Quantum free energy of a crystal with the corner-linked octahedra structure at T = 1/8

An infinite crystal has lattice vectors (2, 0, 0), (0, 2, 0) and (0, 0, 2), with A of mass 1 at (0, 0, 0) and B of mass 4 at (1, 0, 0), (0, 1, 0), (0, 0, 1). Each pair along a unit vector n has energy ½κ(n·(u − u′))² in its displacements, with κ = 1 at distance 1 and κ = 1 at distance √2. With ħ and Boltzmann's constant 1, bound W, the excess of the quantum over the classical free energy per mode.

Bounds are rounded outwards (lower ones down, upper ones up), and the gaps between them come from the printed numbers.

W is the mean of g = T ln(sinh y/y), y = 4√x, over the eigenvalues x = ω² of D, the matrix of force constants with each row divided by the mass of its site. As a sum of T ln(1 + x/ν²) over Matsubara frequencies ν, g(x) has derivatives of alternating sign. Since (a − b)² ≤ 2a² + 2b² for each spring, x is at most twice the highest ω² of one atom with the rest clamped, so x ≤ 4.

Site A has six springs of 1 to mass 4, so its own block of D has eigenvalues 2, 2, 2 and it adds to tr D² 3×2² + 6×1/4 = 27/2.
Each of the three sites B has eight springs of 1 to mass 4 and two springs of 1 to mass 1, so its own block of D has eigenvalues 1/2, 1/2, 3/2 and it adds to tr D² 2×(1/2)² + (3/2)² + 8×1/16 + 2×1/4 = 15/4.

For k = 0, 1, …, the moments mₖ = ⟨xᵏ⟩ begin 1, 9/8, 33/16, 589/128, 1433/128, 58179/2048, 4834407/65536. The means of (4 − x)xᵏ begin 23/8, 39/16, 467/128, 923/128, 33533/2048, 2612505/65536.

A Gauss, Radau or Lobatto rule replaces the spectrum by a few weighted nodes with the same moments up to order K, fixing none, one or both ends of x's range as nodes. The others are the roots of a polynomial that is orthogonal under the weight which vanishes at those ends. The rule integrates a Hermite interpolant of g, whose remainder has one sign, so rules with a node at 0 give lower bounds and the others upper bounds.
K = 1: Lobatto gives (23/32) g(0) + (9/32) g(4), so W ≥ 0.183.
   Gauss gives g(9/8), so W ≤ 0.264.
K = 2: Radau gives (17/44) g(0) + (27/44) g(11/6), so W ≥ 0.232.
   Radau gives (529/580) g(39/46) + (51/580) g(4) ≈ 0.1922 + 0.0575, so W ≤ 0.250.
K = 3: Lobatto gives 0.3116 g(0) + 0.650558 g(467/312) + 0.03781 g(4) ≈ 0 + 0.21245 + 0.02471, so W ≥ 0.2371.
   Gauss, from the roots of 816x² − 2336x + 945, gives 0.6623 g(0.4876) + 0.3377 g(2.375) ≈ 0.0885 + 0.1542, so W ≤ 0.2427.
K = 4: Radau, from the roots of 15120x² − 50856x + 31391, gives 0.1708 g(0) + 0.56991 g(0.8145) + 0.259245 g(2.54901) ≈ 0 + 0.11629 + 0.12440, so W ≥ 0.2406.
   Radau, from the roots of 74512x² − 193960x + 69887, gives 0.61311 g(0.43202) + 0.37586 g(2.1711) + 0.011030 g(4) ≈ 0.0739 + 0.1610 + 0.0072, so W ≤ 0.2421.
K = 5: Lobatto, from the roots of 1118192x² − 3565640x + 2029047, gives 0.1506 g(0) + 0.562144 g(0.741464) + 0.284035 g(2.44729) + 0.003269 g(4) ≈ 0 + 0.106346 + 0.132452 + 0.002136, so W ≥ 0.24093.
   Gauss, from the roots of 343232x³ − 1409968x² + 1444052x − 295903, gives 0.4152046 g(0.272703) + 0.3687196 g(1.19937) + 0.216076 g(2.63585) ≈ 0.033405 + 0.101865 + 0.106149, so W ≤ 0.24142.

Gaps are relative to the last row's midpoint, W ≈ 0.241, and some odd K are skipped.
K | W ≥ | W ≤ | gap/W
6 | 0.24119 | 0.24136 | 0.071%
7 | 0.241226 | 0.241289 | 0.026%
8 | 0.241264 | 0.241283 | 0.0079%
10 | 0.2412714 | 0.2412738 | 0.0010%
12 | 0.24127236 | 0.24127269 | 0.00014%
These rules and 12 exact moments took 1 s. The Wigner–Kirkwood series begins 3/8 − 11/30 + 2356/2835 − 11464/4725 ≈ −1.587, with growing terms from the second on. Over a range of T, K = 8 gives:
T | W ≥ | W ≤
1/2 | 0.088709 | 0.088710
1/4 | 0.157057 | 0.157058
1/8 | 0.241264 | 0.241283
1/16 | 0.31952 | 0.31992
1/32 | 0.3787 | 0.3803

Doubling the mass of every B changes the moments to 1, 13/16, 85/64, 2741/1024, 11713/2048, …, and K = 12 then gives 0.18053161 ≤ W′ ≤ 0.18053170. The reduced isotopic partition-function ratio r per B has ln r = 4(W − W′)/T, so 1.943701 ≤ ln r ≤ 1.943715, where Bigeleisen and Mayer's first-order formula gives 3.33.